Young-diagram inequalities for the SU(3) twisted triangular tube

For each n ∈ ℤ, the sites aₙ, bₙ and cₙ have three states (colours), P swaps two sites, and

H = Σₙ [−P(aₙ, bₙ) − P(bₙ, cₙ) − P(aₙ, cₙ) + P(aₙ, aₙ₊₁) + P(bₙ, bₙ₊₁) + P(cₙ, cₙ₊₁) + P(aₙ, bₙ₊₁) + P(bₙ, cₙ₊₁) + P(cₙ, aₙ₊₁)].

Bound the ground-state energy per cell, e, in exact rationals.

Bounds and percentage ranges are rounded outwards (lower ends down, upper ends up). The gap and percentages come from the printed bounds.

Averaged over n, let x = ⟨P(aₙ, bₙ) + P(aₙ, cₙ) + P(bₙ, cₙ)⟩/3, y = ⟨P(aₙ, aₙ₊₁) + P(bₙ, bₙ₊₁) + P(cₙ, cₙ₊₁)⟩/3 and z = ⟨P(aₙ, bₙ₊₁) + P(bₙ, cₙ₊₁) + P(cₙ, aₙ₊₁)⟩/3, so that e = −3x + 3y + 3z. A block here is two groups of sites, with one coupling inside each and one between them. The sum P(A) of all swaps in a group equals Σ(column − row) over the boxes of its Young diagram, which has at most three rows and is written by row lengths. The swaps across are P(A; B) = P(A ∪ B) − P(A) − P(B), and α⊗β → γ gives the diagrams of A, B and A ∪ B. A block's lowest level, averaged over its images under the lattice's symmetries, is a linear inequality on the means, and a linear program combines these.

Single bonds give x ≤ 1, y ≥ −1 and z ≥ −1, so e ≥ −3 − 3 − 3 = −9.

Blocks of three sites:
- 2P(a₁, c₁; a₂) − P(a₁, c₁) is least for [11]⊗[1] → [111], at 2(−3 + 1) − (−1) = −3, tied with [2]⊗[1] → [21], so −x + 2y + 2z ≥ −3 (the last optimum had −5).
Then e = −(3/2)x + (3/2)(−x + 2y + 2z) ≥ −3/2 − 9/2 = −6. An optimal point is x = 1, y = −1, z = 0. Such blocks of four, five or six gain nothing in x, y and z alone.

All two-group blocks of up to six among nine consecutive sites (ordered a₁, b₁, c₁, a₂, …), with 9 unknowns, stay at −6.

From above, take products of antisymmetrized blocks. A swap is −1 inside one, and between blocks its mean is the chance of equal colours. Periods of 1, 2, 3 and 4 cells were searched.
- Single sites, repeated every two cells: give colour 1 to a₁, b₁, c₁ and colour 2 to a₂, b₂, c₂. Then x = 1, y = 0 and z = 0, so e ≤ −3.
- Pairs: nothing lower was found.
- Up to three sites: nothing lower was found.

Numerically, weighted clusters of 9 sites certify e ≥ −5.328 (1 s for the best cluster tried), and a matrix-product state of bond dimension 32 certifies e ≤ −4.651 (3 s). The gap between the rational bounds −6 and −3 is 3.00, about 53% of the best upper bound's depth below the infinite-temperature energy of 1. By the numerical bounds, the rational lower bound's own error is 22 to 45% of that gap.

The matrix-product state has x = 0.958, y = −0.295 and z = −0.297 (uncertified).